The lowest energy per electron in the attractive Hubbard model on the dimerized chain

Spin-½ electrons move on an infinite one-dimensional lattice with sites A and B in each cell. Each cell's bonds, with the far end's cell offset in brackets, are of two types:
  α (strong): A–B, with t = 1
  β (weak): B–A(1), with t = 0.7
Each site has two bonds.

  H = −Σ_bonds t T_ij + Σ_sites U d_i,

with T_ij = Σ_σ (c†_iσ c_jσ + h.c.), n_i = n_i↑ + n_i↓ and d_i = n_i↑ n_i↓. Here U = −4. What is the least x = x_c for which H + xN ≥ 0 at every electron number N? Then −x_c is the infimum of the energy per electron.

Bounds are rounded outwards (lower ones down, upper ones up), and Lanczos's values of Δ up. Percentages come from the printed bounds.

A lower bound on x_c. A pair of energy Δ shows that x_c ≥ −Δ/2. At wave number k the one-electron levels solve ε² − 1.49 − 1.4 cos k = 0. Apply c†_A↑ c†_A↓ + c†_B↑ c†_B↓, summed over the cells R with phase exp(ikR) at k = 0, to the empty lattice. Lanczos's recursion from this state has the diagonal elements −4, 0, 0, 0, 0 and squared couplings 5.96, 392/149, 12401/3725, 29204/12401. Two vectors give Δ = −2 − √(4 + 5.96) ≤ −5.1559, and further ones −5.2539, −5.2679 and −5.2694.
A larger basis has every configuration, up to translation, that H reaches in a few steps from a pair within one site. With 50 of them, the lowest Δ is about −5.270 at k = 0, −5.252 at π/6, −5.202 at π/3, −5.121 at π/2, −5.019 at 2π/3, −4.915 at 5π/6 and −4.860 at π. At k = 0 the proved bounds are:
steps | configurations | x_c is at least
1 | 6 | 2.5779
2 | 10 | 2.6276
3 | 14 | 2.6339
4 | 18 | 2.6347
6 | 26 | 2.6348
Going on to 50 configurations adds nothing at this precision.
One electron at k = 0 has energy at most −1.7000, so x_c ≥ 1.7, which is no better.

An upper bound. Spread the terms of one cell of H + xN over equivalent places in a cluster operator h, or in several (I, II, …). The whole is then a positive sum of symmetric copies of these, so if the empty state is lowest in each, it is an exact ground state. The table has the least x for which this was proved, with each type of term's total shared equally and with the shares optimized. In equal sharing, each of several clusters counts once for every symmetric copy that it has per cell. All sites are equivalent. Sites are named by position, so B1 is site B of cell 1.
row | sites | bonds | equal weights | optimized | excess over 2.6348 | seconds
(a) | A0 B0; B0 A1 | 1α; 1β | 3.237 | 2.973 | 13% | <0.1
(b) | A0 B0 A1 | 1α 1β | 2.968 | 2.758 | 4.7% | <0.1
(c) | A0 B0 A1 B1 | 2α 1β | 2.978 | 2.684 | 1.9% | <0.1
(d) | A0 B0 A1 B1 A2 | 2α 2β | 2.850 | 2.653 | 0.69% | 0.2
(e) | A0 B0 A1 B1 A2 B2 | 3α 2β | 2.808 | 2.643 | 0.31% | 0.4
(f) | A0 B0 A1 B1 A2 B2 A3 | 3α 3β | 2.792 | 2.639 | 0.16% | 2

Row (a), with sites numbered from 1 as listed, has bonds α 12 in I and β 12 in II. At x = 2.98, take
  h on I = −T_12 − 4.706(d_1 + d_2)/2 + 3.505(n_1 + n_2)/2.
  h on II = −0.7 T_12 − 3.294(d_1 + d_2)/2 + 2.455(n_1 + n_2)/2.
With 1, 2, … electrons the lowest levels are all positive: about 0.75, 0.008, 1.90, 2.30 on I; 0.53, 0.007, 1.34, 1.62 on II. So x_c ≤ 2.98. The table's 2.973 has a separate certificate, not shown, with less rounded coefficients.

Row (b) has bonds α 12, β 23. At x = 2.76, take
  h = −T_12 − 0.7 T_23 − 1.855 d_1 − 6.115 d_2 − 0.03 d_3 + 1.375 n_1 + 3.817 n_2 + 0.328 n_3.
The levels are all positive: about 0.16, 0.003, 0.40, 0.63, 2.48, 3.04. So x_c ≤ 2.76. The table's 2.758 has a separate certificate.

Row (c) has bonds α 12 34, β 23. At x = 2.69, take
  h = −(T_12 + T_34)/2 − 0.7 T_23 − 0.519(d_1 + d_4)/2 − 7.481(d_2 + d_3)/2 + 0.703(n_1 + n_4)/2 + 4.677(n_2 + n_3)/2.
The levels are all positive: about 0.18, 0.007, 0.21, 0.20, 0.85, 1.11, 2.43, 2.76. So x_c ≤ 2.69. The table's 2.684 has a separate certificate.

Row (d) has bonds α 12 34, β 23 45. At x = 2.66, take
  h = −0.293 T_12 − 0.707 T_34 − 0.512 T_23 − 0.188 T_45 − 0.123 d_1 − 2.233 d_2 − 3.525 d_3 − 2.187 d_4 + 0.068 d_5 + 0.189 n_1 + 1.412 n_2 + 2.23 n_3 + 1.456 n_4 + 0.033 n_5.
The levels are all positive: about 0.003, 0.006, 0.03, 0.08, 0.22, 0.33, 0.89, 1.06, 2.44, 2.64. So x_c ≤ 2.66. The table's 2.653 has a separate certificate.

Row (f) is best, and equal weights reach only 2.792. Result: 2.6348 ≤ x_c ≤ 2.639. So no larger complex can lie more than 0.0042 per electron below the best of the trial states. The upper bound comes from row (f), by a separate certificate that is not shown.